The three lowest ¹D levels of O⁶⁺, with the nucleus screened at κ = 0.06

Two electrons move in continuous space around a fixed nucleus of charge 8. In atomic units,
H = p₁²/2 + p₂²/2 − 8exp(−0.06r₁)/r₁ − 8exp(−0.06r₂)/r₂ + 1/r₁₂.
The ¹D sector has L = 2, even parity and symmetry in the positions of 1 and 2. Its continuum starts at E∞, the screened 1s energy of O⁷⁺. Enclose its lowest levels E₁ ≤ E₂ ≤ E₃, relative to the binding energies Bₖ = E∞ − Eₖ, taking the bound on E₄ from a homotopy.

Bounds and the final ranges are rounded outwards (lower ends down, upper ends up), but Ritz values along the path to the nearest. Gaps, shortfalls and margins come from the printed numbers, unless stated otherwise.

The start. Dropping 1/r₁₂ leaves H(0), two electrons in −8exp(−0.06r)/r. Counting nodes in interval arithmetic gives −31.52268664 ≤ E∞ ≤ −31.52268663. Every other orbital lies above −7.6, and twice that exceeds E∞, so below E∞ one electron stays in 1s. Screening raises a level by between 0 and 0.48:
orbital | Coulomb | screened ≥ | Coulomb + 0.48
3d | −3.5556 | −3.0940 | −3.0756
4d | −2.0000 | −1.5559 | −1.5200
5d | −1.2800 | −0.8570 | −0.8000
6d | −0.8889 | −0.4902 | −0.4089
7d | −0.6531 | −0.2812 | −0.1731
8d | −0.5000 | −0.1567 | −0.0200
9d | −0.3951 | −0.0818 | 0.0849
Adding E∞, the lowest ¹D levels of H(0) are at least −34.6167 (1s3d), −33.0786 (1s4d), −32.3797 (1s5d), −32.0129 (1s6d), −31.8039 (1s7d), −31.6794 (1s8d) and −31.6045 (1s9d).

The homotopy. H(t) = H(0) + t/r₁₂ increases with t, so a lower bound on a level holds for all later t. Each step picks a t at which level j is still under the known bound ρ on level j + 1, and bounds level j by Temple's inequality, Eⱼ ≥ ⟨H⟩ − σ²/(ρ − ⟨H⟩), for a function of 147 terms with variance σ². It starts from H(0)'s level 7, and rounds each bound down:
t | known | ⟨H(t)⟩ | σ² | new
0.695 | E₇ ≥ −31.6045 | −31.60777 | 9.66e-6 | E₆ ≥ −31.6108
1 | E₆ ≥ −31.6108 | −31.66450 | 2.59e-5 | E₅ ≥ −31.665
1 | E₅ ≥ −31.665 | −31.79927 | 0.00215 | E₄ ≥ −31.8153
So the index falls from 7 to 4, and that level's Ritz value at t = 1 is −31.8150.

The lowest Ritz values along the path, in the homotopy's space of 147 terms:
t | E₁ | E₂ | E₃ | E₄ | E₅
0 | −34.6166 | −33.0785 | −32.3797 | −32.0128 | −31.8038
0.25 | −34.3982 | −32.9564 | −32.3026 | −31.9605 | −31.7667
0.5 | −34.1870 | −32.8384 | −32.2281 | −31.9101 | −31.7311
0.75 | −33.9829 | −32.7245 | −32.1563 | −31.8616 | −31.6970
1 | −33.7858 | −32.6145 | −32.0872 | −31.8150 | −31.6645

Temple and Lehmann. Take the bound on E₄ as ρ = −31.8153. No level lies between E₃ and ρ, so (H − E₃)(H + 31.8153) ≥ 0. Any ψ with ⟨H⟩ < −31.8153 and variance σ² then gives E₃ ≥ ⟨H⟩ − σ²/(−31.8153 − ⟨H⟩). Temple's bound uses the third Rayleigh–Ritz function, and Lehmann's the function that maximizes the right-hand side, among
ψ = [w₂²P(Ω) + w₁w₂P(Ω − 2) + w₁²P(Ω − 4)] exp(−8r₁ − 1.1r₂) + [w₂²P(Ω − 2) + w₁w₂P(Ω − 3)] exp(−8r₁ − 8r₂) + (1 ↔ 2),
where wⱼ = xⱼ + iyⱼ, and each P(n) is any polynomial of degree n in r₁, r₂, r₁₂ (absent for n < 0). The table gives the Ritz upper bound, that function's variance, the two lower bounds, and the gap from Lehmann to Ritz.
Ω | terms | Ritz | σ² | Temple | Lehmann | gap/B₃ | seconds
1 | 4 | −0.81 | 345 | – | – | – | 0.05
2 | 12 | −32.024 | 0.0497 | −32.27 | −32.112 | 0.16 | 0.2
3 | 29 | −32.073 | 0.0612 | −32.32 | −32.093 | 0.035 | 0.5
4 | 59 | −32.0856 | 0.0168 | −32.148 | −32.0881 | 0.0044 | 1
5 | 107 | −32.08708 | 0.00172 | −32.0935 | −32.08768 | 0.0011 | 2
6 | 177 | −32.087169 | 1.17e-4 | −32.08760 | −32.087238 | 1.2e-4 | 5
Up to Ω = 1 the Ritz value exceeds −31.8153, so no lower bound is given. Interval arithmetic certifies −32.087238 ≤ E₃ ≤ −32.087169, and the upper bound gives the scale B₃ ≈ 0.5645.

A certificate of 10 terms:
ψ = (1 − 1.345r₂ + 0.525r₂² − 0.06026r₂³ − 0.000003381r₂r₁₂²) w₂² exp(−8r₁ − 1.1r₂) + (−0.05624 − 1.643r₂ − 0.1826r₁ + 0.8188r₁₂) w₂² exp(−8r₁ − 8r₂) + (−0.03986) w₁w₂ exp(−8r₁ − 8r₂) + (1 ↔ 2)
has ⟨H⟩ ≈ −31.88890 and σ² ≈ 0.01502. Subtracting 0.01502/0.0736 gives E₃ ≥ −32.0930, which is 0.010 B₃ short of the upper bound. Refitting without each term in turn, with unrounded coefficients, multiplies the shortfall by 1.8, 2.1, 2.7, 3.5, 1.0, 1.0, 1.2, 1.0, 1.2, 1.0.

Uncertified moments of three trial functions for E₃, where a cusp is the mean logarithmic slope of ψ at contact:
function | Ritz, Ω = 2 | Lehmann, Ω = 2 | Ritz, Ω = 6
⟨r₁⟩ = ⟨r₂⟩ | 3.364 | 3.375 | 2.630
⟨r₁₂⟩ | 6.542 | 6.564 | 5.077
⟨1/r₁₂⟩ | 0.1836 | 0.1721 | 0.2712
cusp in r₁ (Kato's value: −8) | −8.000 | −8.000 | −8.000

Level 2. The lower bound on E₃, rounded down, now serves as ρ = −32.088, with
ψ = [w₂²P(Ω) + w₁w₂P(Ω − 2) + w₁²P(Ω − 4)] exp(−8r₁ − 2.3r₂) + [w₂²P(Ω − 2) + w₁w₂P(Ω − 3)] exp(−8r₁ − 8r₂) + (1 ↔ 2).
Ω | terms | Ritz | σ² | Temple | Lehmann | gap/B₂ | seconds
1 | 4 | −32.2774 | 0.931 | −37.2 | −33.8 | 1.4 | 0.05
2 | 12 | −32.5799 | 0.195 | −32.98 | −32.69 | 0.10 | 0.2
3 | 29 | −32.6115 | 0.0339 | −32.677 | −32.622 | 0.0096 | 0.5
4 | 59 | −32.61436 | 0.00308 | −32.6203 | −32.61514 | 7.1e-4 | 1
5 | 107 | −32.614531 | 2.07e-4 | −32.61493 | −32.614586 | 5.0e-5 | 2
6 | 177 | −32.6145387 | 1.10e-5 | −32.614560 | −32.6145426 | 3.6e-6 | 6
At Ω = 2, by the unrounded values, Lehmann gives up about 0.014 in ⟨H⟩ to cut σ² from 0.195 to 0.0584. So −32.6145426 ≤ E₂ ≤ −32.6145387, and the upper bound gives the scale B₂ ≈ 1.092.

A certificate of 9 terms:
ψ = (1 − 0.11r₂ − 0.16r₁r₂ + 0.16r₁r₁₂ − 0.16r₂³ + 0.043r₁r₂² − 0.043r₁r₁₂²) w₂² exp(−8r₁ − 2.3r₂) + (−0.15 + 0.74r₁₂) w₂² exp(−8r₁ − 8r₂) + (1 ↔ 2)
has ⟨H⟩ ≈ −32.6041 and σ² ≈ 0.0137. Subtracting 0.0137/0.5161 gives E₂ ≥ −32.631, which is 0.015 B₂ short of the upper bound. Refitted without each term in turn, the shortfall grows by factors of 19, 1.3, 1.5, 1.5, 81, 1.4, 1.4, 1.2, 1.7.

What mattered for E₂. With the space at Ω = 5 restricted in one way at a time, the unrounded bounds lie this far from the unrounded Ritz value at Ω = 6, in units of B₂:
restriction | terms | Ritz above | Lehmann below
full space | 107 | 6.8e-6 | 4.3e-5
without exp(−8r₁ − 8r₂) | 80 | 3.9e-5 | 0.0015
no r₁₂ in P | 48 | 1.4e-4 | 0.014
even powers of r₁₂ in P | 68 | 2.8e-5 | 0.0069
P linear in r₁₂ | 78 | 1.0e-5 | 0.0013
P quadratic in r₁₂ | 95 | 7.0e-6 | 1.5e-4
only the factor w₂² | 76 | 3.2e-5 | 0.0017

Level 1. The lower bound on E₂, rounded down, now serves as ρ = −32.62, with
ψ = [w₂²P(Ω) + w₁w₂P(Ω − 2) + w₁²P(Ω − 4)] exp(−8r₁ − 3.9r₂) + [w₂²P(Ω − 2) + w₁w₂P(Ω − 3)] exp(−8r₁ − 8r₂) + (1 ↔ 2).
Ω | terms | Ritz | σ² | Temple | Lehmann | gap/B₁ | seconds
0 | 1 | −32.5 | 7.79 | – | – | – | 0.03
1 | 4 | −33.55 | 1.67 | −35.4 | −34.43 | 0.39 | 0.06
2 | 12 | −33.754 | 0.456 | −34.16 | −33.820 | 0.029 | 0.2
3 | 29 | −33.7827 | 0.0721 | −33.845 | −33.7883 | 0.0025 | 0.5
4 | 59 | −33.78562 | 0.00750 | −33.7921 | −33.78603 | 1.8e-4 | 1
5 | 107 | −33.785837 | 5.69e-4 | −33.78633 | −33.785865 | 1.2e-5 | 3
6 | 177 | −33.7858501 | 3.61e-5 | −33.785882 | −33.7858523 | 9.7e-7 | 6
Up to Ω = 0 the Ritz value exceeds −32.62, so no lower bound is given. At Ω = 2, by the unrounded values, Lehmann gives up about 0.030 in ⟨H⟩ to cut σ² from 0.456 to 0.106. So −33.7858523 ≤ E₁ ≤ −33.7858501, and the upper bound gives the scale B₁ ≈ 2.263.

A certificate of 8 terms:
ψ = (r₂ − 0.57r₂² − 0.081r₁r₂ + 0.012r₂r₁₂ + 0.079r₁r₁₂ + 0.55r₂³) w₂² exp(−8r₁ − 3.9r₂) + (0.21 + 0.13r₁₂) w₂² exp(−8r₁ − 8r₂) + (1 ↔ 2)
has ⟨H⟩ ≈ −33.7689 and σ² ≈ 0.0314. Subtracting 0.0314/1.1489 gives E₁ ≥ −33.797, which is 0.0049 B₁ short of the upper bound. Refitted without each term in turn, the shortfall grows by factors of 53, 5.2, 1.5, 1.1, 1.5, 16, 8.2, 1.4.

Where the slack in E₁ is. By quadrature, each range of the larger distance holds these shares of the Ritz function's probability and variance:
max(r₁, r₂) | probability at Ω = 5 | σ² at Ω = 2 | σ² at Ω = 5
below 0.06 | < 0.1% | 0.2% | 2.2%
0.06 to 0.3 | < 0.1% | 53.2% | 61.7%
0.3 to 2 | 81.8% | 38.2% | 29.2%
2 to 4 | 18.1% | 8.4% | 3.8%
above 4 | 0.1% | < 0.1% | 3.1%

What the starting level buys:
start at t = 0 | steps in t | E₄ ≥ | margin over E₃'s upper bound, in B₃
E₄ ≥ −32.0129 | none | −32.0129 | 0.13
E₅ ≥ −31.8039 | 1 | −31.8192 | 0.47
E₆ ≥ −31.6794 | 0.85, 1 | −31.8154 | 0.48
E₇ ≥ −31.6045 | 0.695, 1, 1 | −31.8153 | 0.48

What follows. One unit of energy is about 27.211 eV, and the approximate values come from the lower ends. The last 2 columns show how far each lower bound falls short of the best upper one, divided by that level's scale.
k | Bₖ | ≈ Bₖ in eV | H(0) | Lehmann
1 | 2.2631634 to 2.2631657 | 61.6 | 0.37 | 9.7e-7
2 | 1.0918520 to 1.0918560 | 29.7 | 0.42 | 3.6e-6
3 | 0.564482 to 0.564552 | 15.4 | 0.52 | 1.2e-4
The fourth ¹D level is bound by at most 0.30.